Ising dimerized zigzag chain, with J₁, J₂, J₃, J₄ and h

Each cell of an infinite dimerized zigzag chain has spins a and b, each ±1. A prime marks a spin of the previous cell. The energy is the sum over cells of w = J₁ab + J₂ab′ + J₃(aa′ + bb′) + J₄ba′ − h(a + b). Bound the least energy per cell, E₀, over all sequences, for (J₁, J₂, J₃, J₄, h) = (1, 2, −1, −2, 1), (9, 9, 4, −3, 11) and (8, −3, 7, 6, 6).

Write a cell (a, b) as U = ++, X = +−, Y = −+ or D = −−. A sequence is a walk v → v′ on 4 states, the last cell, and w(x) is the cost of appending x. For any function u, u(v′) − u(v) telescopes, so E₀ ≥ min [w + u(v′) − u(v)] over all steps. Any cycle's mean cost is an upper bound, and the best u reaches the minimum mean cycle.

For (1, 2, −1, −2, 1), no step is cheaper than appending Y to U, so E₀ ≥ −1 − 2 − 2 = −5. Howard's policy iteration chooses one step p from each state, at first the cheapest. It keeps the best cycle, reroutes the states that miss it, and solves u(v) = w − (cycle mean) + u(v′) along p. The next round takes the steps of least w + u(v′). The table gives each round's p, after rerouting, and its u.

v | w(U) | w(X) | w(Y) | w(D) | p₁ | u₁ | p₂ | u₂
U | −3 | 3 | −5 | 5 | Y | −2 | Y | 0
X | −5 | −3 | 1 | 7 | U | −4 | U | −1
Y | 3 | 1 | −3 | −1 | Y | 0 | D | 1
D | 1 | −5 | 3 | 1 | X | −6 | X | −2

Gaps are relative to the full range of the energy per cell, from the minimum to the maximum mean cycle, 8.
Round 1: repeating (Y) gives E₀ ≤ −3. The worst step, Y → D, gives E₀ ≥ −1 − 6 = −7, a gap of 50%.
Round 2: repeating (YDXU) gives E₀ ≤ −4. Take u = u₂. Then no excess Δ = w + u(v′) − u(v) + 4 is negative:

v | u | Δ(U) | Δ(X) | Δ(Y) | Δ(D)
U | 0 | 1 | 6 | 0 | 7
X | −1 | 0 | 1 | 7 | 10
Y | 1 | 6 | 3 | 1 | 0
D | −2 | 7 | 0 | 10 | 5

Δ vanishes along X → U → Y → D → X, which repeats (UYDX), so E₀ = J₄ − J₂ = −4. No other cycle ties. A cheapest fault, …(UYDX) X (UYDX)…, pays 1 on X → X. Now vary J₃ alone. As E₀ is concave, certificates at the crossings and limits (not shown) prove the whole table.

a ground state | E₀ | range
(U) | 2J₃ − 1 | J₃ ≤ −3/2
(UYDX) | −4 | −3/2 ≤ J₃ ≤ 1/2
(UYX) | (−11 − 2J₃)/3 | 1/2 ≤ J₃ ≤ 2
(XY) | −1 − 2J₃ | J₃ ≥ 2

For (9, 9, 4, −3, 11), no step is cheaper than appending U to D, so E₀ ≥ 9 − 9 − 8 + 3 − 22 = −27.

v | w(U) | w(X) | w(Y) | w(D) | p₁ | u₁
U | 1 | 3 | −21 | 17 | Y | 0
X | −25 | −7 | −11 | 43 | U | −6
Y | −1 | −11 | −7 | 19 | X | 2
D | −27 | −21 | 3 | 45 | U | −8

Round 1: repeating (YXU) gives E₀ ≤ −19. Take u = u₁. Then no excess Δ = w + u(v′) − u(v) + 19 is negative:

v | u | Δ(U) | Δ(X) | Δ(Y) | Δ(D)
U | 0 | 20 | 16 | 0 | 28
X | −6 | 0 | 12 | 16 | 60
Y | 2 | 16 | 0 | 12 | 28
D | −8 | 0 | 0 | 32 | 64

Δ vanishes along X → U → Y → X, which repeats (UYX), so E₀ = (3J₄ − J₁ − J₂ − 2J₃ − 2h)/3 = −19. No other cycle ties. A cheapest fault, …(UYX) X (UYX)…, pays 12 on X → X. Now vary h ≥ 0 alone.

a ground state | E₀ | range
(UYDX) | −12 | 0 ≤ h ≤ 1/2
(UYX) | (−35 − 2h)/3 | 1/2 ≤ h ≤ 26
(U) | 23 − 2h | h ≥ 26

For (8, −3, 7, 6, 6), no step is cheaper than appending U to D, so E₀ ≥ 8 + 3 − 14 − 6 − 12 = −21.

v | w(U) | w(X) | w(Y) | w(D) | p₁ | u₁
U | 13 | −17 | 1 | 3 | X | 2
X | 5 | 3 | −19 | 11 | Y | 0
Y | −13 | −19 | 3 | 29 | X | 0
D | −21 | 1 | −17 | 37 | U | 0

Round 1: repeating (YX) gives E₀ ≤ −19. Take u = u₁. Then no excess Δ = w + u(v′) − u(v) + 19 is negative:

v | u | Δ(U) | Δ(X) | Δ(Y) | Δ(D)
U | 2 | 32 | 0 | 18 | 20
X | 0 | 26 | 22 | 0 | 30
Y | 0 | 8 | 0 | 22 | 48
D | 0 | 0 | 20 | 2 | 56

Δ vanishes along Y → X → Y, which repeats (XY), so E₀ = J₂ + J₄ − J₁ − 2J₃ = −19. No other cycle ties. A cheapest fault, …(XY) UXY (XY)…, pays 8 on Y → U. Now vary J₄ alone.

a ground state | E₀ | range
(XY) | J₄ − 25 | J₄ ≤ 8
(UXY) | (−43 − J₄)/3 | 8 ≤ J₄ ≤ 17
(UD) | −3 − J₄ | J₄ ≥ 17